Rydberg blockade on a king's graph, at detuning Δ = 0

20 atoms sit on a square grid of spacing 1:
  1  2  3  4  5
  6  7  8  9 10
 11 12 13 14 15
 16 17 18 19 20
A radius of 1.6 blockades 55 pairs. No such pair may be doubly excited. In units of half the Rabi frequency, H = −Σ σˣᵢ − Δk on the allowed configurations, where k counts excited atoms and Δ = 0. Bound the lowest energy E₀.

Bounds, including those on Hψ/ψ, ⟨k⟩ and the cliques' levels, are rounded outwards (lower ones down, upper ones up). Widths come from the printed bounds.

Keeping the blockade only inside the cliques {1,6}, {2,3,7,8}, {4,5,9,10}, {11,12,16,17}, {13,14,18,19}, {15,20} enlarges the space, which can only lower the energy. Each clique is then a superatom whose drive grows as √size, with lowest level −√4 = −2 and −√2 > −1.415, so E₀ ≥ −4×2 − 2×1.415 = −10.83.

Off-diagonal elements are ≤ 0, so E₀ ≥ min Hψ/ψ for any ψ > 0 (Barta). The N(k) configurations with k excitations leave at most F(k) atoms free to be excited. Take ψ = 0.55ᵏ. Then Hψ/ψ (last column) is lowest for an excited set that leaves the most free:
k | N | such a set | its free atoms | F | −k/0.55 − 0.55F ≥
0 | 1 | {} | {1…20} | 20 | −11
1 | 20 | {1} | {3,4,5,8…20} | 16 | −10.62
2 | 135 | {1,3} | {5,10…20} | 12 | −10.24
3 | 382 | {1,3,5} | {11…20} | 10 | −10.96
4 | 454 | {1,3,5,11} | {13,14,15,18,19,20} | 6 | −10.58
5 | 194 | {1,3,5,11,13} | {15,20} | 2 | −10.2
6 | 27 | {1,3,5,11,13,15} | {} | 0 | −10.91
So this ψ gives E₀ ≥ −11.00. From above, ψ = 0.5ᵏ weights the rows by N×0.25ᵏ ≈ 1, 5, 8.44, 5.97, 1.77, 0.189, 0.00659. The unrounded weights give ⟨k⟩ ≥ 2.139, so E₀ ≤ −(2/0.5)⟨k⟩ ≤ −8.55.

Now let ψ be any function of k. Barta gives E₀ ≥ −10.6 if every ratio r(k) = ψ(k+1)/ψ(k) has F(k)r(k) ≤ 10.6 − k/r(k−1). Rounding each down:
  r(0) = 10.6/20 → 0.53
  r(1) = (10.6 − 1/0.53)/16 → 0.544
  r(2) = (10.6 − 2/0.544)/12 → 0.576
  r(3) = (10.6 − 3/0.576)/10 → 0.539
  r(4) = (10.6 − 4/0.539)/6 → 0.529
  r(5) = (10.6 − 5/0.529)/2 → 0.574
and finally 10.6 − 6/0.574 ≈ 0.15 ≥ 0. This is a tridiagonal eigenproblem with squared off-diagonals (k+1)F(k) = 20, 32, 36, 40, 30, 12. Rayleigh's upper bound replaces F(k) by its mean (k+1)N(k+1)/N(k), giving 20, 2²×135/20 ≈ 27.0, 3²×382/135 ≈ 25.5, 4²×454/382 ≈ 19.0, 5²×194/454 ≈ 10.7, 6²×27/194 ≈ 5.01.

Or each excited atom brings its own factor:
atoms | neighbours | factor | true occupation ≈
1, 5, 16, 20 | 1: {2,6,7} | 0.59 | 0.24
2, 4, 17, 19 | 2: {1,3,6,7,8} | 0.39 | 0.07
3, 18 | 3: {2,4,7,8,9} | 0.59 | 0.19
6, 10, 11, 15 | 6: {1,2,7,11,12} | 0.59 | 0.12
7, 9, 12, 14 | 7: {1,2,3,6,8,11,12,13} | 0.39 | 0.03
8, 13 | 8: {2,3,4,7,9,12,13,14} | 0.59 | 0.09
Of the 1213 configurations, none is worse than the first of these three:
  {2,4,12,14} excited, none free: −4/0.39 ≥ −10.257
  {2,4,14,17} excited, none free: −4/0.39 ≥ −10.257
  {2,4,17,19} excited, none free: −4/0.39 ≥ −10.257
So E₀ ≥ −10.257, against −11.00 with one factor.

Barta's and Rayleigh's bounds, each optimized separately, with parameters counted after symmetry and widths relative to the 8.8581 that driving provably gains:
  ψ(k), from the two tridiagonal eigenvalues (6 parameters): [−10.5934, −8.5859], 23%
  a factor per excited atom (6 parameters): [−10.1981, −8.8245], 16%
  × a function of k (11 parameters): [−9.6456, −8.8331], 9.2%
  × a factor per free atom (16 parameters, 0.1 s): [−9.0265, −8.8562], 1.9%
  × pair factors at distance 2 in the blockade graph (32 parameters, 0.1 s): [−8.9512, −8.8571], 1.1%
  eigenvector (all 1213 configurations): [−8.8582, −8.8581]

Elsewhere ψ(k) gives [−4.16, −3.85] at Δ = −4, [−17.82, −14.80] at Δ = 2 and [−120.61, −120.25] at Δ = 20. For large Δ the ends approach −6Δ − 12/Δ and −6Δ − 5.01/Δ.